An acceptor in a cubic valence band under uniaxial strain

The Luttinger parameters are γ₁ = 1, γ₂ = 0.3 and γ₃ = 0.2. With spin-3/2 matrices J, in effective atomic units, H = 0.875p² − 0.3Σ_a p_a²J_a² − 0.2Σ_(a<b) p_ap_b(J_aJ_b + J_bJ_a) − 0.25J_z² − 1/r. Enclose E, the lowest level with F_z = L_z + J_z ≡ 3/2 mod 4 and even parity, in the 3D continuum.

Bounds, including intermediate ones, are rounded outwards (lower ones down, upper ones up), and each ε up to which W ≥ 0 is proved is rounded down; even an exact value may get a small safety margin. Gaps and percentages come from the printed numbers.

The bands' inverse masses are 0.4 and 1.6 along [001], and 0.6 and 1.4 along [111]. At p = 0 the states J_z = 3/2, 1/2, −1/2, −3/2 have energies −0.5625, −0.0625, −0.0625 and −0.5625, so the lowest edge is E₀ = −0.5625. The kinetic energy is ½p·Gp for a 12×12 matrix G, whose symmetric choice has eigenvalues 0.02918 (×4), 1 (×2), 1.371 (×4) and 2.2 (×2). The momenta commute, so 0.4iε_abc J_c can be added to G_ab for free, which makes them 0.4 (×6), 0.8 (×4) and 3.2 (×2).

The kinetic energy is at least 0.1995p², and the sector's lowest Coulomb level has n = 1, so E ≥ −1/(2·0.399·1²) − 0.5625 ≥ −1.8157. From above, the trial function e^(−λr) with nℓ, m, spin = 1s, 0, 3/2 has ⟨H⟩ = 0.5λ² − λ − 0.5625, and λ = 1 gives E ≤ −1.0625.

To prove E ≥ ε, show that H − ε has no negative eigenvalue. For a share t of the kinetic energy, write H − ε = [t(p² + λ²)/2 − 1/r] + W. The bracket is diagonal in the Sturmians, which are Coulomb functions with the common exponent λ and ⟨1/r⟩ = 1. Its entries are tλn − 1, with n = radial nodes + ℓ + 1, so only the first few are negative. W is a sum of squares ‖Xψ‖². Projecting each Xψ on a few Sturmians can only lower it, and leaves a finite matrix (Bazley–Fox).

Take t = 0.39, λ = 1.95 and ε = −1.304, so that W = ½p·(G − 0.39)p + diag(0.0000125, 0.5000125, 0.5000125, 0.0000125). Drop the last term, which is positive. Let c₁ to c₈ be ψ's coefficients on (nℓ, m, spin) = (1s, 0, 3/2), (2s, 0, 3/2), (3s, 0, 3/2), (3d, 2, −1/2), (3d, 1, 1/2), (3d, 0, 3/2), (3d, −1, −3/2), (3d, −2, −1/2). The bracket is nonnegative on all others, and on these it gives
  −0.2395c₁² + 0.521c₂² + 1.2815c₃² + 1.2815c₄² + 1.2815c₅² + 1.2815c₆² + 1.2815c₇² + 1.2815c₈².
Projected on n ≤ 2, the term in p·(G − t)p adds
  0.4461(c₁ − (√3/3)c₃ + 0.9465c₄ − (80√3/183)c₅ + (20√6/61)c₆ + (20√3/183)c₈)²
  + 0.09766(c₄ − 0.7201c₅ + 0.05786c₆ − 0.8183c₈)²
  + 0.3371(c₅ − 0.001339c₆ + 0.2505c₇ + 0.01893c₈)²
  + 0.01422(c₆ + 0.007951c₇ + 0.4054c₈)²
  + 0.1349(c₇ − 0.01220c₈)²
  + 0.02339(c₈)².
The sum has the diagonal 0.207, 0.521, 1.43, 1.78, 1.93, 1.58, 1.44, 1.39. Eliminating c₈ down to c₁ gives the pivots 1.39, 1.44, 1.58, 1.87, 1.65, 1.37, 0.521, 0.011. With no negative pivots, E ≥ −1.304.

Now every square is projected on n ≤ N + 1 and ℓ ≤ max ℓ + 1. The upper bound is Rayleigh–Ritz's on n ≤ N, with its own λ, and both are checked in interval arithmetic.
N | max ℓ | functions | λ | t | lower | upper | gap/binding | seconds, given λ
1 | 0 | 1 | 1.9 | 0.39 | −1.30 | −1.06 | 0.39 | 0.2
2 | 1 | 2 | 1.8 | 0.39 | −1.250 | −1.06 | 0.31 | 0.2
3 | 2 | 8 | 1.8 | 0.39 | −1.203 | −1.168 | 0.057 | 0.1
5 | 4 | 29 | 1.8 | 0.38 | −1.1884 | −1.1786 | 0.016 | 0.2
7 | 5 | 59 | 1.8 | 0.38 | −1.1841 | −1.18005 | 0.0066 | 0.2
10 | 6 | 156 | 1.8 | 0.38 | −1.1821 | −1.18054 | 0.0025 | 0.2
14 | 7 | 268 | 1.8 | 0.38 | −1.18123 | −1.18064 | 9.5e-4 | 0.7
20 | 8 | 640 | 1.8 | 0.38 | −1.18089 | −1.18067 | 3.6e-4 | 2
The binding energy obeys 0.61817 ≤ E₀ − E ≤ 0.61839, and relative gaps use its lower end. The earlier lower bounds fall short of the best upper one by 103% (G's least eigenvalue) and 20% (the worked projection).

Keeping only the lowest angular momenta, at N = 14 and the same λ, with t searched afresh:
max ℓ | its weight in ψ at N = 20 (uncertified) | lower | upper
0 | 0.9226 | −1.249 | −1.06
2 | 0.0760 | −1.1822 | −1.1780
4 | 0.0013 | −1.18128 | −1.18043

At N = 14 and λ = 1.8, a small t leaves more Sturmians with tλn < 1, and a large t makes W ≥ 0 fail sooner:
t | 1/(tλ) | W ≥ 0 is proved up to ε = | lower
0.04 | 13.9 | −0.6273 | none found
0.1 | 5.56 | −0.7245 | −1.1859
0.2 | 2.78 | −0.8865 | −1.1824
0.38 | 1.46 | −1.1781 | −1.18123

The best Ritz function's moments (uncertified), with the first trial's in brackets, are ⟨1/r⟩ ≈ 1.27 (1.00), ⟨r⟩ ≈ 1.22 (1.50), ⟨p²⟩ ≈ 1.92 (1.00), ⟨J_z⟩ ≈ 1.44 (1.50) and ⟨J_z²⟩ ≈ 2.18 (2.25).

Other levels, bounded the same way:
sector | level | lower | upper | level − E ≥ | ≤
F_z ≡ 1/2 mod 4, even | 1 | −0.7712 | −0.7689 | 0.4094 | 0.4120
F_z ≡ 3/2 mod 4, odd | 1 | −0.76049 | −0.76047 | 0.42018 | 0.42042
F_z ≡ 1/2 mod 4, odd | 1 | −0.69205 | −0.69204 | 0.48862 | 0.48885

Varying the coefficient of J_z²:
coefficient of J_z² | E₀ | binding at least | at most
0 | 0 | 0.64389 | 0.64423
−0.125 | −9/32 | 0.62875 | 0.62909
−0.25 | −0.5625 | 0.61817 | 0.61839
−0.5 | −1.125 | 0.60411 | 0.60445
−1 | −2.25 | 0.58871 | 0.58905